Temple and Schur bounds for Cu₃Mn₂ as a 5-site fragment of the square lattice

Sites 1, 5 are Mn²⁺ (s = 5/2); sites 2, 3, 4 are Cu²⁺ (s = 1/2). H = Σ J Sᵢ·Sⱼ over 5 bonds (model values, cm⁻¹):
J = 35 on 4–5
J = 34 on 2–5
J = 30 on 1–2, 1–4
J = −10 on 2–3
Bound E(S), the lowest energy of total spin S, and find the ground state's spin.

Bounds are rounded outwards (lower ones down, upper ones up), and the squared elements w and the terms of Schur's sum are rounded up. Errors and differences come from the printed numbers.

With S(…) summing spins, H is H₀ = 30 S(1,5)·S(2,4) plus V = −10 S₂·S₃ + 4 S₂·S₅ + 5 S₄·S₅. If S(1,5), S(2,4) and S(1,2,4,5) have spins a, b and c, H₀ has Kambe's levels ε = −15 a(a+1) − 15 b(b+1) + 15 c(c+1). Piece by piece,
  4 S₅·S(2,4) ≥ −4×1×(5/2 + 1) = −14
  −10 S₂·S₃ ≥ −10×(1/2)×(1/2) = −2.5
  S₄·S₅ ≥ −(1/2)×(5/2 + 1) = −1.75
Pairs in several pieces get their full J: 4 + 1 = 5 on 4–5. So V ≥ −14 − 2.5 − 1.75 = −18.25.

By Weyl, a sector's nth level is at least its nth ε − 18.25; ρ is this bound for n = 2. Its first Kambe state has ⟨H⟩ = η ≥ E, where each bond of V adds J × projection factors × the dot product of the groups it joins. V's squared elements w to other states follow from 6j symbols, and only nonzero ones are listed. Temple gives E ≥ η − Σw/(ρ − η) if η < ρ. The Schur complement gives E ≥ L if L < ρ and Σ w/(ε − 18.25 − L) ≤ η − L.

S = 7/2, 8 multiplets: (a, b, c) = (5, 1, 4) at ε = −180, (4, 1, 3) at −150, (3, 1, 3) at −30, (4, 1, 4) at −30, …
  η = −180 − 10×(−1/10)×(−5/2) + 4×(1/2)×(1/2)×(−6) + 5×(1/2)×(1/2)×(−6) = −196, and ρ = −168.25.
  To (4, 1, 4) at −30: w = (4 + 5)²×11/36 = 24.75
  To (4, 0, 4) at 0: w = (4 − 5)²×55/144 < 0.382
  Temple: E ≥ −196 − 25.132/27.75 ≥ −196.906.
  Schur: L = −196.17 works, as 24.75/147.92 + 0.382/177.92 ≤ 0.1674 + 0.0022 = 0.1696 ≤ 0.17.

S = 9/2, 7 multiplets: (a, b, c) = (5, 1, 4) at ε = −180, (4, 1, 4) at −30, (5, 1, 5) at −30, (4, 0, 4) at 0, …
  η = −180 − 10×(−1/10)×2 + 4×(1/2)×(1/2)×(−6) + 5×(1/2)×(1/2)×(−6) = −191.5, and ρ = −48.25.
  To (4, 1, 4) at −30: w = (4 + 5)²×11/36 = 24.75
  To (5, 1, 5) at −30: w = 10²×27/200 = 13.5
  To (4, 0, 4) at 0: w = (4 − 5)²×55/144 < 0.382
  To (5, 0, 5) at 0: w = 10²×9/80 = 11.25
  Temple: E ≥ −191.5 − 49.882/143.25 ≥ −191.849.
  Schur: L = −191.834 works, as 24.75/143.584 + 13.5/143.584 + 0.382/173.584 + 11.25/173.584 ≤ 0.1724 + 0.0941 + 0.0023 + 0.0649 = 0.3337 ≤ 0.334.

Diagonalization certifies −196.153161 ≤ E(7/2) ≤ −196.153160. Errors from that upper end, relative to η − E ≈ −196 + 196.15316 = 0.15316, with Schur and Ritz keeping the lowest Kambe states exactly:
  Weyl: ≥ −198.25 (1369%)
  Temple: ≥ −196.906 (492%)
  1 state: ≥ −196.17 (11%), ≤ −196 (100%)
  2 states: ≥ −196.170 (11%), ≤ −196.000 (100%)
  4 states: ≥ −196.15342 (0.17%), ≤ −196.1507 (1.6%)
  6 states: ≥ −196.153179 (0.012%), ≤ −196.15298 (0.12%)
Second-order perturbation theory, −196 − 24.75/150 − 0.382/180 ≈ −196.167, is too low by 9.0% of η − E.

For other spins Weyl gives E(5/2) ≥ −168.25 from (4, 1, 3), E(3/2) ≥ −138.25 from (3, 1, 2), E(1/2) ≥ −108.25 from (2, 1, 1), and no less for the rest. So S = 7/2 is lowest, by between −191.834 + 196.15316 = 4.31916 and −191.5 + 196.153161 = 4.653161 cm⁻¹.